The order of the levels of a hypernuclear Woods–Saxon well

In the continuum in three dimensions, H = −18∇² + V(r), in MeV and fm, with V(r) = −28/(1 + e^((r − 5)/0.625)). A level's label starts with its number of radial nodes plus one. In what order do the lowest levels come, and how short a proof does each step have?

Bounds are rounded outwards (lower ones down, upper ones up), and each staircase's heights away from the curve that it bounds, sometimes with an extra margin. Gaps between levels come from the printed numbers.

At a fixed energy ε, the reduced radial function obeys w″ = Qw, with Q = ℓ(ℓ + 1)/r² + (V − ε)/18. By Sturm's theorem its zeros count the sector's levels below ε, and raising Q can only remove zeros. So a staircase above Q can prove that one level is below ε, and a staircase below Q that the next is above. The table lists consecutive levels from a validated integration, with the running number of states, not counting spin. It then gives the gap to the next level, between the middles of their intervals and relative to the lower one's binding energy, a separating ε, and the fewest steps found for the two staircases, with at most 60 each and round radii.

level | E between | states | gap | ε | steps
1s | −21.15 and −21.14 | 1 | 29% | −19 | 4 + 2
1p | −15.03 and −15.02 | 4 | 46% | −12 | 8 + 3
1d | −8.132 and −8.131 | 9 | 17% | −7.4 | 29 + 19
2s | −6.746 and −6.745 | 10 | 86% | −4 | 5 + 4
1f | −0.9428 and −0.9427 | 17 | 48% | – | none found
2p | −0.4882 and −0.4881 | 20 | – | – | –

Three of these pairs of staircases are written out below. On a step of height ±k², let a be k times its length. Then y = w′/w becomes k(y + k tanh a)/(k + y tanh a) for +k², and k(y − k tan a)/(k + y tan a) for −k². w starts at zero, and the last step adds a zero if it's entered with y < −k. A wall is an infinitely high step, which starts w at zero or ends the count. Each row gives the radius where a step ends, its height (proved in interval arithmetic), a, the new y and the zeros so far. The proof itself uses unrounded a and y.

For 1s < −19, Q = 19/18 − 14/(9(1 + e^(1.6r − 8))), and a staircase above Q must give at least one zero:
r | height | a | y | zeros
3 | −0.439 | 1.988 | −0.2934 | 0
4 | −0.238 | 0.4879 | −0.8112 | 0
5.1 | 0.34 | 0.6414 | −2.262 | 0
∞ | 1.056 | – | k ≈ 1.028 | 1

For 1p > −19, Q = 2/r² + 19/18 − 14/(9(1 + e^(1.6r − 8))), and a staircase below Q must give no zeros:
r | height | a | y | zeros
5 | −0.223 | 2.361 | −0.4769 | 0
∞ | 0.357 | – | k ≈ 0.5975 | 0

For 1p < −12, Q = 2/r² + 2/3 − 14/(9(1 + e^(1.6r − 8))), and a staircase above Q must give at least one zero:
r | height | a | y | zeros
0.7 | wall | – | ∞ | 0
1.3 | 3.195 | 1.072 | 2.261 | 0
1.85 | 0.299 | 0.3007 | 1.097 | 0
2.45 | −0.294 | 0.3253 | 0.5432 | 0
3.9 | −0.529 | 1.055 | −0.3188 | 0
4.5 | −0.307 | 0.3324 | −0.6366 | 0
5.3 | 0.144 | 0.3036 | −1.038 | 0
∞ | 0.689 | – | k ≈ 0.8301 | 1

For 1d > −12, Q = 6/r² + 2/3 − 14/(9(1 + e^(1.6r − 8))), and a staircase below Q must give no zeros:
r | height | a | y | zeros
2.2 | 0.368 | 1.335 | 0.6970 | 0
5.3 | −0.278 | 1.634 | −0.4544 | 0
∞ | 0.285 | – | k ≈ 0.5339 | 0

For 2s < −4, Q = 2/9 − 14/(9(1 + e^(1.6r − 8))), and a staircase above Q must give at least two zeros:
r | height | a | y | zeros
2.35 | −1.31 | 2.690 | −2.358 | 0
4.3 | −0.95 | 1.901 | 0.06064 | 1
4.9 | −0.61 | 0.4686 | −0.3221 | 1
5.7 | −0.16 | 0.3200 | −0.6201 | 1
∞ | 0.23 | – | k ≈ 0.4796 | 2

For 1f > −4, Q = 12/r² + 2/9 − 14/(9(1 + e^(1.6r − 8))), and a staircase below Q must give no zeros:
r | height | a | y | zeros
2.6 | 0.474 | 1.790 | 0.7280 | 0
5 | −0.323 | 1.364 | −0.2788 | 0
5.7 | −0.076 | 0.1930 | −0.4146 | 0
∞ | 0.208 | – | k ≈ 0.4561 | 0